A three-state model of the quadrupole moment Θ_zz of XeO₃, bounded by hand

XeO₃ has three equal bonds from Xe, spaced evenly about the z axis at the polar angle ∠OXez, one of them in the yz plane. It has Xe–O = 1.77 Å and ∠OXez = 68°. Take the Coulomb Hamiltonian Ĥ of 8 electrons (42 more are frozen) in 7 orbitals: 8e⁴ 1a₂² 8a₁² of Hartree–Fock (RHF) in def2-TZVP (whose core potential replaces a further 28 electrons, not counted in the labels), and the span of their 3 most occupied MP2 natural virtuals. A is the quadrupole moment Θ_zz, ½Σq(3z² − r²) over all charges q, about the centre of nuclear charge (in ea₀²).

Keep only the RHF determinant Φ and the normalized parts 8e 1a₂ → 9a₁ 9e of ĤΦ and 8a₁ → 9a₁ of AΦ. In that order, rounding defines a finite model. With rows separated by semicolons, the energy above Φ's, in 0.01 Eh, is
H = [0, 12, 0; 12, 102, 3; 0, 3, 39],
and A = 5.595 + 0.1B, with
B = [0, 0, 6; 0, −41, 0; 6, 0, 9].
Enclose ⟨B⟩ in the lowest eigenvector ψ of H, whose eigenvalue is E₀. Bounds are rounded outwards.

The bounds on s² and 2sΔ, and the second proof's energy U, are rounded up before they are used. Widths and the percentage come from the printed numbers.

Without its first row and column, H has Gershgorin discs that start at 102 − 3 = 99 and 39 − 3 = 36. By interlacing, its second eigenvalue is at least β = 36. The discs of B give −41 ≤ B ≤ 15. A trial vector with mean energy U and variance σ² is within an angle of ψ whose sine s obeys s² ≤ σ²/(σ² + (β − U)²). If B has mean b and variance Δ² in it, splitting ψ along and across it gives b − 2sΔ − s²(b + 41) ≤ ⟨B⟩ ≤ b + 2sΔ + s²(15 − b).

Φ itself has U = b = 0, σ² = 12² = 144 and Δ² = 6² = 36. So s² ≤ 144/(144 + 36²) ≈ 0.100, 2sΔ ≤ 3.80, and ⟨B⟩ lies in [−8, 6].

First-order perturbation theory gives (1, −12/102, 0/39), and 20 times that rounds to v = (20, −2, 0). Then v·v = 404, Hv = (−24, 36, −6) and Bv = (0, 82, 120), so U = −552/404 ≈ −1.36634, σ² = 1908/404 − U² ≈ 2.8559, b = −164/404 ≈ −0.406 and Δ² = 21124/404 − b² ≈ 52.12. So s² ≤ 2.8559/(2.8559 + 37.366²) ≈ 0.00205, 2sΔ ≤ 0.654, and ⟨B⟩ lies in [−1.2, 0.3].

Correcting each entry but the first by its residual over H_ii − U gives (20, −2 − 33.3/103.4, 6/40.4), and 5 times that rounds to v = (100, −12, 1). Then v·v = 10145, Hv = (−144, −21, 3) and Bv = (6, 492, 609), so U = −14145/10145 ≈ −1.394283, σ² = 21186/10145 − U² ≈ 0.14429, b = −4695/10145 ≈ −0.463 and Δ² = 612981/10145 − b² ≈ 60.21. So s² ≤ 0.14429/(0.14429 + 37.394²) ≈ 0.000104, 2sΔ ≤ 0.159, and ⟨B⟩ lies in [−0.63, −0.30].

Correcting each entry but the first by its residual over H_ii − U gives (100, −12 + 37.7/103.4, 1 − 4.4/40.4), and 5 times that rounds to v = (500, −58, 4). Then v·v = 253380, Hv = (−696, 96, −18) and Bv = (24, 2378, 3036), so U = −353640/253380 ≈ −1.39569027, σ² = 493956/253380 − U² ≈ 0.0015159, b = −113780/253380 ≈ −0.449 and Δ² = 14872756/253380 − b² ≈ 58.50. So s² ≤ 0.0015159/(0.0015159 + 37.396²) ≈ 1.09×10⁻⁶, 2sΔ ≤ 0.0160, and ⟨B⟩ lies in [−0.466, −0.433].

A second proof needs no gap. If H + λB − L is positive, its mean in ψ gives λ⟨B⟩ ≥ L − E₀ ≥ L − U, with U = −1.39569 from the last v. Each L is just under the lowest eigenvalue of H + λB, found numerically, at the best of 12 round λ of each sign. For λ = 0.005 and L = −1.39797 that matrix is [1.39797, 12, 0.03; 12, 103.19297, 3; 0.03, 3, 40.44297]. Eliminating from the last row up, exactly but shown rounded, leaves [1.397948, 11.997775; 11.997775, 102.970434], and finally 1.397948 − 11.997775²/102.970434 ≈ 7×10⁻⁶. All pivots are positive, so ⟨B⟩ ≥ (−1.39797 + 1.39569)/0.005 = −0.456.

For λ = −0.005 and L = −1.39353 that matrix is [1.39353, 12, −0.03; 12, 103.59853, 3; −0.03, 3, 40.34853]. Eliminating from the last row up, exactly but shown rounded, leaves [1.393508, 12.002231; 12.002231, 103.375474], and finally 1.393508 − 12.002231²/103.375474 ≈ 9×10⁻⁶. All pivots are positive, so ⟨B⟩ ≤ (−1.39353 + 1.39569)/(−0.005) = −0.432.

The second proof's interval is 1.4 times narrower than the first proof's best. Together they put ⟨B⟩ in [−0.456, −0.433], and this model's ⟨A⟩ in [5.5494, 5.5517] ea₀². Diagonalization (uncertified) gives E₀ = −1.39572, a second eigenvalue of 38.9 against β = 36, and ⟨B⟩ = −0.444, of whose size the width is 5.2%. With all ¹A′ states of these orbitals, ⟨A⟩ would be 5.51; the bounds cover neither the truncation nor the rounding.